Weighted clusters for the spin-1/2 XY model on the frustrated bilayer triangular lattice, J = (1, 0.8, 0.4), Δ = 0

Spins 1/2 sit on the infinite frustrated bilayer triangular lattice. Its 2D cell has two sites (A1, A2), and A1(1,0) is A1 shifted by (1,0) cells. Each cell's 13 bonds form three symmetry classes:
class 1, J₁ = 1: A1–A1(1,0), A1–A1(0,1), A1–A1(1,−1), A2–A2(1,0), A2–A2(0,1), A2–A2(1,−1) (in a layer, making separate nets)
class 2, J₂ = 0.8: A1–A2 (rungs, making dimers)
class 3, J₃ = 0.4: A1–A2(1,0), A1–A2(−1,0), A1–A2(0,1), A1–A2(0,−1), A1–A2(1,−1), A1–A2(−1,1) (diagonals between the layers, making a connected net)
H = Σ J (SˣᵢSˣⱼ + SʸᵢSʸⱼ + Δ SᶻᵢSᶻⱼ) counts each bond once, with Δ = 0 and ħ = 1. Bound the ground-state energy per site, e.

Bounds are rounded outwards (lower ones down, upper ones up), and a tiny safety margin can shift even round values. Gaps and percentages come from the printed numbers.

Let t₁, t₂, t₃ be the means of ⟨SˣSˣ + SʸSʸ⟩ over each class and z₁, z₂, z₃ those of ⟨SᶻSᶻ⟩ over each class. Then e = 3t₁ + 0.4 t₂ + 1.2 t₃. One bond splits by its total Sᶻ, with levels −0.5, 0.5, 0 in class 1; −0.4, 0.4, 0 in class 2; −0.2, 0.2, 0 in class 3. Term by term, e ≥ −3 × 0.5 − (1/2) × 0.4 − 3 × 0.2 = −2.3000.

Any state bounds e from above. These repeat a unit along the given cell vectors, perhaps with commuting or disjoint gates on top, so that interval arithmetic can evaluate them on the infinite lattice.
optimized unit | repeated by | e ≤
six unentangled spins | (1,1) (1,−2) | −0.425 + 10⁻⁶
six spins with 39 commuting gates exp(−iθSᶻSᶻ), one a bond, in local axes | (1,1) (1,−2) | −0.4481
one 16-site and one 2-site cluster | (3,0) (0,3) | −0.4407
one 16-site and one 2-site cluster joined by four 4-site gates | (3,0) (0,3) | −0.4485

For Anderson's cluster bound, spread one cell's total couplings, 6 for t₁, 0.8 for t₂, 2.4 for t₃, 0 for z₁, 0 for z₂ and 0 for z₃, over the matching terms in a cluster, to make an operator W. Averaged over its symmetry copies, ⟨W⟩ = 2e in the ground state, so e ≥ λ/2 for its lowest eigenvalue λ. The weights can be tuned, and other terms added with weights that cancel over equivalent places, since neither changes that average. These are six of 50 clusters tried with tuned weights, each the best trade-off of bound and simplicity in its size range, except V, picked as a weaker contrast:
I, a 5-site simplex: A1, A2, A1(1,0), A2(1,0), A2(0,1)
II, a 5-site simplex with two of its 19 neighbours: A1, A2, A1(1,0), A2(1,0), A2(0,1), A2(1,1), A2(−1,1)
III, a class-1 triangle with six of its 21 neighbours: A1, A1(1,0), A1(0,1), A2, A2(1,0), A2(0,1), A1(1,1), A1(1,−1), A1(−1,1)
IV, a triangle with nine of its 17 neighbours: A1, A2, A2(1,0), A1(1,0), A2(−1,0), A2(0,1), A2(1,−1), A1(0,1), A1(1,−1), A1(−1,0), A2(0,−1), A2(−1,1)
V, a 6-site simplex with six of its 18 neighbours: A1, A2, A1(1,0), A1(0,1), A2(1,0), A2(0,1), A1(1,1), A1(1,−1), A1(−1,1), A2(1,1), A2(1,−1), A2(−1,1)
VI, a class-2 bond with its twelve neighbours: A1, A2, A1(1,0), A1(−1,0), A1(0,1), A1(0,−1), A2(1,0), A2(−1,0), A2(0,1), A2(0,−1), A1(1,−1), A1(−1,1), A2(1,−1), A2(−1,1)

The table has certified lower bounds on e, with the number of free weights in brackets. The gap is from a row's best bound to the best trial state's energy, relative to that energy's magnitude, 0.4485.
cluster | sites | bonds by class | equal weights | tuned weights | added pair terms | added four-site terms | gap | seconds
I | 5 | 4+2+4 | −0.7590 | −0.6334 (6) | none free | −0.6334 (12) | 41% | 0.1
II | 7 | 8+2+6 | −0.7135 | −0.5493 (12) | none free | −0.5327 (55) | 19% | 0.3
III | 9 | 12+3+12 | −0.5399 | −0.5297 (6) | none free | −0.5210 (55) | 16% | 1
IV | 12 | 18+5+18 | −0.6363 | −0.4953 (46) | −0.4937 (70) | not run | 10% | 11
V | 12 | 18+6+18 | −0.5319 | −0.5167 (6) | none free | −0.5163 (89) | 15% | 4
VI | 14 | 24+7+24 | −0.5904 | −0.4843 (6) | none free | not run | 8.0% | 4
On VI, tuned weights close 75% of the gap from −0.5904 and added pair terms none.

Number the sites of III from 1 to 9. Each row's terms share its weight evenly.
for | terms | equal weight | mean in a ground state of that W | tuned weight
t₁ | 1–2, 1–3, 2–3 | 1.5 | −0.160 | 2.5
t₁ | 1–8, 1–9, 2–7, 2–8, 3–7, 3–9 | 3 | −0.155 | 2.8
t₁ | 4–5, 4–6, 5–6 | 1.5 | −0.163 | 0.7
t₂ | 1–4, 2–5, 3–6 | 0.8 | 0.094 | 0.8
t₃ | 1–5, 1–6, 2–4, 2–6, 3–4, 3–5 | 1.2 | −0.053 | 2
t₃ | 4–8, 4–9, 5–7, 5–8, 6–7, 6–9 | 1.2 | −0.117 | 0.4
z₁ | 1–2, 1–3, 2–3 | 0 | −0.078 | −0.5
z₁ | 1–8, 1–9, 2–7, 2–8, 3–7, 3–9 | 0 | −0.067 | 0.4
z₁ | 4–5, 4–6, 5–6 | 0 | −0.078 | 0.1
z₂ | 1–4, 2–5, 3–6 | 0 | 0.030 | 0
z₃ | 1–5, 1–6, 2–4, 2–6, 3–4, 3–5 | 0 | −0.014 | −0.1
z₃ | 4–8, 4–9, 5–7, 5–8, 6–7, 6–9 | 0 | −0.043 | 0.1
Equal weights let t₃ be −0.117 on 4–8 but −0.053 on the equivalent 1–5. Tuning gives these two terms the weights 0.067 and 0.33, and both means become −0.101 in a mixture of the tuned W's lowest states. For total Sᶻ = 1/2, 3/2, 5/2, 7/2, 9/2, W's lowest levels are −1.0597, −0.9919, −0.8082, −0.4559, 0.0000. With these rounded weights, interval Cholesky factorization proves W ≥ −1.0598, so e ≥ −0.5299. The table's −0.5297 comes from a separate certificate, with the weights tuned to seven decimals.

The best lower bound is the table's entry for VI with tuned weights, whose certificate isn't printed. So −0.4843 ≤ e ≤ −0.4485, which is 0.0235 to 0.0593 below the unentangled state's −0.425. Diagonalizing 16 sites with periods (3,−2) (1,2) gives an uncertified −0.3641, which the upper bound rules out for the infinite lattice.
uncertified mean | optimum of cluster VI | best trial state | difference × coefficient in e
t₁ | −0.1414 | −0.1312 | 0.0306
t₂ | 0.1885 | 0.2141 | 0.0102
t₃ | −0.1129 | −0.1173 | −0.0053
z₁ | −0.0386 | −0.0211 | 0.0000
z₂ | 0.0302 | 0.0234 | 0.0000
z₃ | −0.0148 | −0.0048 | 0.0000
The last column adds up to 0.0355, which differs from cluster VI's gap of 0.0358 owing to rounding.

Retuning cluster IV, without added terms, at other values of Δ gives these bounds, beside some of its uncertified means:
Δ | e ≥ | z₁ | z₂ | z₃
−0.6 | −0.6901 | 0.25 | 0.25 | 0.25
−0.4 | −0.4601 | 0.25 | 0.25 | 0.25
−0.2 | −0.4706 | −0.04 | 0.04 | −0.02
0.2 | −0.5249 | −0.05 | 0.03 | −0.02
0.4 | −0.5579 | −0.05 | 0.03 | −0.02
0.8 | −0.6342 | −0.06 | 0.04 | −0.03
Used as a trial state at another Δ, the original ground state has energy e + (3z₁ + 0.4 z₂ + 1.2 z₃)(Δ), which can't be below that row's bound. Since e ≤ −0.4485, Δ = 0.8 gives 3z₁ + 0.4 z₂ + 1.2 z₃ ≥ (−0.6342 + 0.4485)/0.8 ≥ −0.233 and Δ = −0.4 gives 3z₁ + 0.4 z₂ + 1.2 z₃ ≤ (−0.4601 + 0.4485)/(−0.4) ≤ 0.029.